Bounds on ground-state correlations in the extended Hubbard model of polydendralene

An infinite chain of C2H2 units is modelled by one π orbital on each of the sites A, B (carbon). Each cell's bonds, with the far end's cell offset in brackets, are of two types:
  α: A–B, with t = 2.6
  β: A–A(1), with t = 2.2
Coordination numbers are 3 for A, and 1 for B.

  H = Σ_bonds [−t T_ij + V q_i q_j] + Σ_sites (U/2) q_i²,

with T_ij = Σ_σ (c†_iσ c_jσ + h.c.) and q_i = n_i − 1. Here V = 2 and U = 8. Energies are in eV. There is n = 1 electron per site, and e is the ground-state energy per site. What can be proved about ⟨q(B0)²⟩ and ⟨q(A0) q(B0)⟩ and about other local means, in any ground state averaged over the translations and point symmetries of H? Sites are named by position, so B1 is site B of cell 1.

Bounds and proved ranges are rounded outwards (lower ends down, upper ends up). Percentages and ratios come from the printed numbers.

Averaging also over spin rotations and the particle–hole symmetry changes none of the means bounded here. The state's expectation values (moments) have the given density, and obey four more kinds of constraint. Minimizing and maximizing a mean over all symmetric moments that do so is a semidefinite program, whose dual certifies the range.

Positivity: ⟨O†O⟩ ≥ 0 for every O on one bond, and for all linear combinations of the following. Operators are taken from windows: those of radius 0 to 5, counted in bonds, around the site B0 hold 1, 2, 4, 8, 12 and 16 sites. The largest supplies c_i; b_i. That of radius 3 supplies S_i; {n_i, n_i²}; c_i c_i; c†_i c_j; c_i c_j; ñ_i c_j; S_i c_j; c†_i c_j c_j; S_i S_j; S_i c_l. Here a pair i, j is a bond; l is two bonds from i; ñ_i = n_i − 1; b_iσ = (2n_i,−σ − 1)c_iσ; S is the spin. Adjoints and all spin components are included. Positivity is also imposed for all O on the sites A0 B0 A1 B1. These involve 732 moments and give e ≥ −1.8380.

Energy: a ground state lies below every trial state. Uncorrelated sites, filled at random so as to minimize just the on-site terms, have energy 0. A Hartree–Fock state in a doubled cell (local spins up to 0.33, hardly any net spin) gives e ≤ −1.5544. Matrix-product states of bond dimension 16 and 40 give e ≤ −1.8182 and −1.8200. So the moments' energy is held below −1.8200.

Stationarity: ⟨[H, O]⟩ = 0 for every number-conserving O. A search among O of low degree gave nine independent equations with no new moments, raising the bound to −1.8379.

Stability: the state is a ground state of H − μN for some chemical potential μ, so ⟨O†[H − μN, O]⟩ ≥ 0. This is imposed for linear combinations of one-site operators from the window of radius 3. Particle–hole symmetry allows μ = 0, so they may add or remove particles. For Hermitian O it is the sum rule ⟨[O, [H, O]]⟩ ≥ 0:
  O = q(B0) gives 2.6⟨T(A0,B0)⟩ ≥ 0.

The table has the proved ranges as constraints are added, and then as some are weakened again.
constraints | ⟨q(B0)²⟩ | ⟨q(A0) q(B0)⟩ | seconds
single bonds and energy | 0.0002 to 0.8841 | −0.8418 to 0.2492 | 0.2
positivity and energy | 0.1899 to 0.2988 | −0.2593 to −0.1609 | 10
+ stationarity | 0.2213 to 0.2668 | −0.2299 to −0.1891 | 10
+ stability | 0.2213 to 0.2668 | −0.2299 to −0.1891 | 10
all four, with the mean-field ceiling −1.5544 | 0.1313 to 0.3189 | −0.2873 to −0.0994 | 10
no energy ceiling | 0.0075 to 0.3189 | −0.2877 to 0.0099 | 10
no energy ceiling and no stability | 0.0000 to 1.0000 | −0.9683 to 1.0000 | 8
For ⟨q(B0)²⟩, stationarity narrows the range by 58%. With no ceiling it is 6.8 times as wide, and there stability cuts 69% of the range. For ⟨q(A0) q(B0)⟩, stationarity narrows the range by 59%. With no ceiling it is 7.3 times as wide, and there stability cuts 85% of the range.

With all constraints, and P_ij = c†_i↑ c†_i↓ c_j↓ c_j↑ + h.c., the proved ranges are these, beside uncertified values.
mean | bonds apart | proved range | best trial state | mean field
⟨q(B0)²⟩ | 0 | 0.2213 to 0.2668 | 0.2527 | 0.2764
⟨q(A0)²⟩ | 0 | 0.304 to 0.338 | 0.316 | 0.391
⟨T(A0,A1)⟩ | 1 | 0.526 to 0.698 | 0.578 | 0.736
⟨T(A0,B0)⟩ | 1 | 1.439 to 1.614 | 1.576 | 1.367
⟨S(A0)·S(A1)⟩ | 1 | −0.126 to −0.030 | −0.069 | −0.106
⟨S(A0)·S(B0)⟩ | 1 | −0.481 to −0.408 | −0.460 | −0.253
⟨S(A0)·S(A2)⟩ | 2 | −0.069 to 0.073 | 0.006 | 0.055
⟨S(A0)·S(B1)⟩ | 2 | 0.004 to 0.091 | 0.046 | 0.080
⟨S(A0)·S(A3)⟩ | 3 | −0.145 to 0.142 | −0.001 | −0.055
⟨q(A0) q(B0)⟩ | 1 | −0.2299 to −0.1891 | −0.2162 | −0.2336
⟨q(A0) q(A1)⟩ | 1 | −0.103 to −0.039 | −0.057 | −0.068
⟨q(A0) q(B1)⟩ | 2 | −0.020 to 0.039 | 0.007 | −0.007
⟨q(A0) q(A2)⟩ | 2 | −0.048 to 0.073 | 0.004 | −0.001
⟨P(A0,A1)⟩ | 1 | 0.018 to 0.072 | 0.040 | 0.068
⟨P(A0,B0)⟩ | 1 | 0.187 to 0.220 | 0.212 | 0.234
⟨P(A0,A2)⟩ | 2 | −0.066 to 0.065 | −0.001 | −0.001

The sign of the spin correlation is antiferromagnetic for ⟨S(A0)·S(A1)⟩ and ⟨S(A0)·S(B0)⟩, and ferromagnetic for ⟨S(A0)·S(B1)⟩, and left open for ⟨S(A0)·S(A2)⟩ and ⟨S(A0)·S(A3)⟩. The ranges prove, for instance, ⟨q(A0)²⟩ > ⟨q(B0)²⟩, ⟨T(A0,B0)⟩ > ⟨T(A0,A1)⟩, ⟨S(A0)·S(A1)⟩ > ⟨S(A0)·S(B0)⟩ and ⟨q(A0) q(A1)⟩ > ⟨q(A0) q(B0)⟩. They exclude the mean-field value of 7 of these means. The energy itself is known to 0.98% of the 1.8200 gained over the uncorrelated sites: −1.8379 ≤ e ≤ −1.8200 eV.